Two biased qubits with YY coupling, and one mode with bond coupling

With Pauli matrices X, Y, Z and an untruncated oscillator a, in units of a's quantum,
H = 0.1(X₁ + X₂) + 0.5(Z₁ + Z₂) + Y₁Y₂ + a†a + 0.8Y₁Y₂(a + a†).
Bound the ground energy E from below, by sums of squares and by constraints on the ground state's moments.

Bounds are rounded outwards (lower ones down, upper ones up). Gaps and percentages come from the printed numbers, unless stated otherwise.

H is real and commutes with the relabelling (2 → 1, 1 → 2). A Ritz state with up to 10 quanta gives E ≤ −1.88972817, which is S ≈ 0.461 below the uncoupled level at −1.4283. Dropping the square A†A with A = 0.8Y₁Y₂ + a leaves −0.64 + 0.1(X₁ + X₂) + 0.5(Z₁ + Z₂) + Y₁Y₂, so E ≥ −2.0683, a gap of 0.39 S.

Any other squares A†A may be dropped too, if what remains acts on the qubits alone. Letting A combine a, a† and qubit operators of the same symmetry gives −1.9009, closing 94% of that gap. Further terms in A, the best pair first, with the runners-up in brackets:
Y₁Y₂a and Y₁Y₂a†: −1.89054, 99.5% closed (in their place, the pair with X₁X₂a would reach about −1.89246 and that with Z₁Z₂a −1.90045).

Pruned and rounded, such a certificate is H = R + Σ Qᵢⱼvᵢ†vⱼ, with Q positive semidefinite and given by its lower triangle:
v = (1, i(X₁Y₂ + Y₁X₂), Y₁Y₂, i(Y₁Z₂ + Z₁Y₂), a, a†, Y₁Y₂a, Y₁Y₂a†),
Q = [0.277; 0.105, 0.059; 0.399, 0.25, 1.174; −0.021, −0.012, −0.05, 0.003; 0.001, 0.08, 0.399, −0.016, 0.395; 0.15, 0.08, 0.345, −0.016, 0.102, 0.112; −0.076, −0.073, −0.474, 0.015, −0.102, −0.102, 0.398; 0.132, 0.073, 0.323, −0.015, 0.102, 0.102, −0.102, 0.095].
Expanding reproduces H's terms with oscillators, here up to adjoints and relabelling:
Y₁Y₂a: −0.076 + 0.132 + 0.399 + 0.345 = 0.8
a†a: 0.395 + 0.112 + 0.398 + 0.095 = 1
a: 0.001 + 0.15 − 0.474 + 0.323 = 0
X₁a: −0.015 + 0.015 = 0
Z₁a: −0.073 + 0.073 = 0
iX₁Y₂a: −0.08 + 0.08 = 0
iY₁Z₂a: 0.016 − 0.016 = 0
a²: 0.102 − 0.102 = 0
Y₁Y₂a²: 0.102 − 0.102 = 0
Y₁Y₂a†a: −2·0.102 + 2·0.102 = 0
What remains is R = −1.782 − 0.006X₁X₂ − 0.024(X₁Z₂ + Z₁X₂) − 0.002Y₁Y₂ − 0.118Z₁Z₂, whose lowest eigenvalue gives E ≥ −1.906. This short version closes 91% of the first gap.

Allowing every A that is linear in the oscillator is the same as minimizing ⟨H⟩ over moments of degree 2 with all ⟨A†A⟩ ≥ 0, and gives −1.889820. An eigenstate also has ⟨[H, O]⟩ = 0, which that optimum violates. Of the most violated cases, these four gain most, with shares from unrounded bounds:
[H, Y₁Y₂a²] = −1.6a − i(X₁Y₂a² + Y₁X₂a²) − 2Y₁Y₂a² + 0.2i(Y₁Z₂a² + Z₁Y₂a²) has the mean −0.0075. Imposed alone, it closes 6.2% of what is left.
[H, X₁X₂a²] = 1.6Z₁Z₂a − 2X₁X₂a² + i(X₁Y₂a² + Y₁X₂a²) has the mean 0.0072. Imposed alone, it closes 5.9% of what is left.
[H, Z₁a] = 0.8iX₁Y₂ − 0.2iY₁a − Z₁a + 2iX₁Y₂a + 1.6i(X₁Y₂a² + X₁Y₂a†a) has the mean 0.0052. Imposed alone, it closes 5.6% of what is left.
[H, X₁Z₂a²] = −1.6Z₁X₂a − 0.2iX₁Y₂a² − 2X₁Z₂a² + iY₁Z₂a² has the mean −0.0014. Imposed alone, it closes 2.9% of what is left.
A ground state has ⟨O†[H, O]⟩ ≥ 0 as well, since O cannot lower its energy. One case limits the fourth moment:
O = a²: ⟨1.6Y₁Y₂a†²a + 2a†²a²⟩ ≤ 0.

In the table O runs over the products whose commutator fits the degree, and ⟨Oᵢ†[H, Oⱼ]⟩ is a positive matrix.
constraints | moments | lower bound | gap/S | time
degree 2: squares | 33 | −1.889820 | 2.0e-4 | 10 ms
and [H, O] | 33 | −1.889766 | 8.2e-5 | 20 ms
and O†[H, O] | 33 | −1.889766 | 8.2e-5 | 50 ms
degree 4: squares alone | 80 | −1.889820 | 2.0e-4 | 50 ms
and O†[H, O] for O = a² | 80 | −1.889739 | 2.3e-5 | 40 ms
and [H, O] | 80 | −1.8897335 | 1.2e-5 | 40 ms
and O†[H, O] | 80 | −1.88972822* | 1.1e-7 | 0.2 s
*Proved, but the solver was too inaccurate to tell whether these constraints give more.
Squares of degree 4 alone gain nothing, as their quartic terms cannot cancel. The solver's residuals are bounded with the ground state's ‖aᵏψ‖ ≤ 0.8ᵏ, which follows from taking those powers for O. Maximizing ⟨H⟩ under the last row's constraints gives E ≤ −1.8897281 with no trial state.

With ⟨H⟩ held below the Ritz bound, the sixth row encloses these moments of the equal mixture of ground states:
moment | first row's optimum (uncertified) | proved
⟨X₁⟩ | −0.092 | [−0.0923, −0.0922]
⟨Z₁⟩ | −0.462 | [−0.4614, −0.4613]
⟨Y₁Y₂⟩ | −0.866 | [−0.8663, −0.8662]
⟨Y₁Y₂a⟩ | −0.646 | [−0.6460, −0.6459]
⟨a²⟩ | 0.517 | [0.5167, 0.5168]
⟨a†a⟩ | 0.490 | [0.4898, 0.4899]